Squares of spin sums for a Heisenberg magnet on a ring of seven sites

Site i has spin sᵢ and spin vector Sᵢ (ħ = 1). Enclose the lowest eigenvalue E₀ of
  H = 4S₁·S₂ + S₁·S₇ + 4S₂·S₃ + S₃·S₄ + S₄·S₅ + S₅·S₆ + S₆·S₇, with all spins 7/2

Bounds are rounded outwards (lower ones down, upper ones up). Percentages come from the rounded numbers as printed, and those for product states are rounded up.

Each Sᵢ² is a number, so any diagonal may be added to the matrix of couplings. The diagonal (9/2, 8, 5, 3/2, 2, 3/2, 2) makes it positive semidefinite:
  2H + (9/2)S₁² + 8S₂² + 5S₃² + (3/2)S₄² + 2S₅² + (3/2)S₆² + 2S₇² = 2(S₁ + 2S₂ + S₃)² + (1/2)(S₄ + 2S₅ + S₆)² + (1/4)(2S₃ + 2S₄ − S₆)² + (1/2)(S₁ + S₆ + 2S₇)² + (1/4)(−2S₁ + 2S₃ + S₆)² + (S₁ − S₃)².
So E₀ ≥ −[(9/2)·(63/4) + 8·(63/4) + 5·(63/4) + (3/2)·(63/4) + 2·(63/4) + (3/2)·(63/4) + 2·(63/4)]/2 = −3087/16 = −192.9375. Not every square can vanish:
  (S₁ + 2S₂ + S₃)² ≥ 7. With A = S₁ + S₃ and B = S₂ it equals 2(A + B)² − A² + 2B², which is least when A + B, A and B have the spins 5/2, 6 and 7/2.
  (S₄ + 2S₅ + S₆)² ≥ 7. With A = S₄ + S₆ and B = S₅ it equals 2(A + B)² − A² + 2B², which is least when the spins are 5/2, 6 and 7/2.
  (2S₃ + 2S₄ − S₆)² ≥ 39/4. With A = S₃ + S₄ and B = S₆ it equals −2(A + B)² + 6A² + 3B², which is least when the spins are 9/2, 1 and 7/2.
  (S₁ + S₆ + 2S₇)² ≥ 7. With A = S₁ + S₆ and B = S₇ it equals 2(A + B)² − A² + 2B², which is least when the spins are 5/2, 6 and 7/2.
  (S₁ − S₃)² ≥ 7. With A = S₁ and B = S₃ it equals −(A + B)² + 2A² + 2B², which is least when the spins are 7, 7/2 and 7/2.
This adds [2·7 + (1/2)·7 + (1/4)·(39/4) + (1/2)·7 + 7]/2, and E₀ ≥ −5687/32 ≥ −177.7188.

For an upper bound, take coherent spins in a plane, with sites 1 to 7 at 0°, 180°, 0°, 210°, 60°, 270°, 120°. Each bond gives its coupling times sᵢsⱼ times a cosine. Leaving out any zeros, ⟨H⟩ = 49·(−1) + (49/4)·(−1/2) + 49·(−1) + (49/4)·(−√3/2) + (49/4)·(−√3/2) + (49/4)·(−√3/2) + (49/4)·(−√3/2) = −833/8 − 49√3/2 ≤ −146.5602. For classical vectors of lengths sᵢ the same identity gives H ≥ −2401/16, so no product state is more than 2.4% deeper.

To do better, take the state with
  S₂ + S₇ (spin 7) and S₁ + S₃ (spin 7) coupled to spin 0, with scalar product −56
  S₅ and S₄ + S₆ (spin 7) coupled to spin 7/2 up, with scalar product −28 and ⟨S₄ᶻ⟩ = ⟨S₆ᶻ⟩ = 28/9, ⟨S₅ᶻ⟩ = −49/18
In a group of sites at its largest spin p, Sᵢ acts as sᵢ/p times the group's spin, and an inner bond gives sᵢsⱼ. The moments follow from a rule: if spins p and q are coupled to total spin S with Sᶻ = S, the first has the mean z component [S(S+1) + p(p+1) − q(q+1)]/(2S + 2). A bond between separate factors of the state gives ⟨Sᵢᶻ⟩⟨Sⱼᶻ⟩. This gives ⟨H⟩ = 4·(−14) − 14 + 4·(−14) − 14 − 14 = −154.

Hence −177.7188 ≤ E₀ ≤ −154, a gap of 15% of the trial energy's depth below the spectrum's mean (at 0).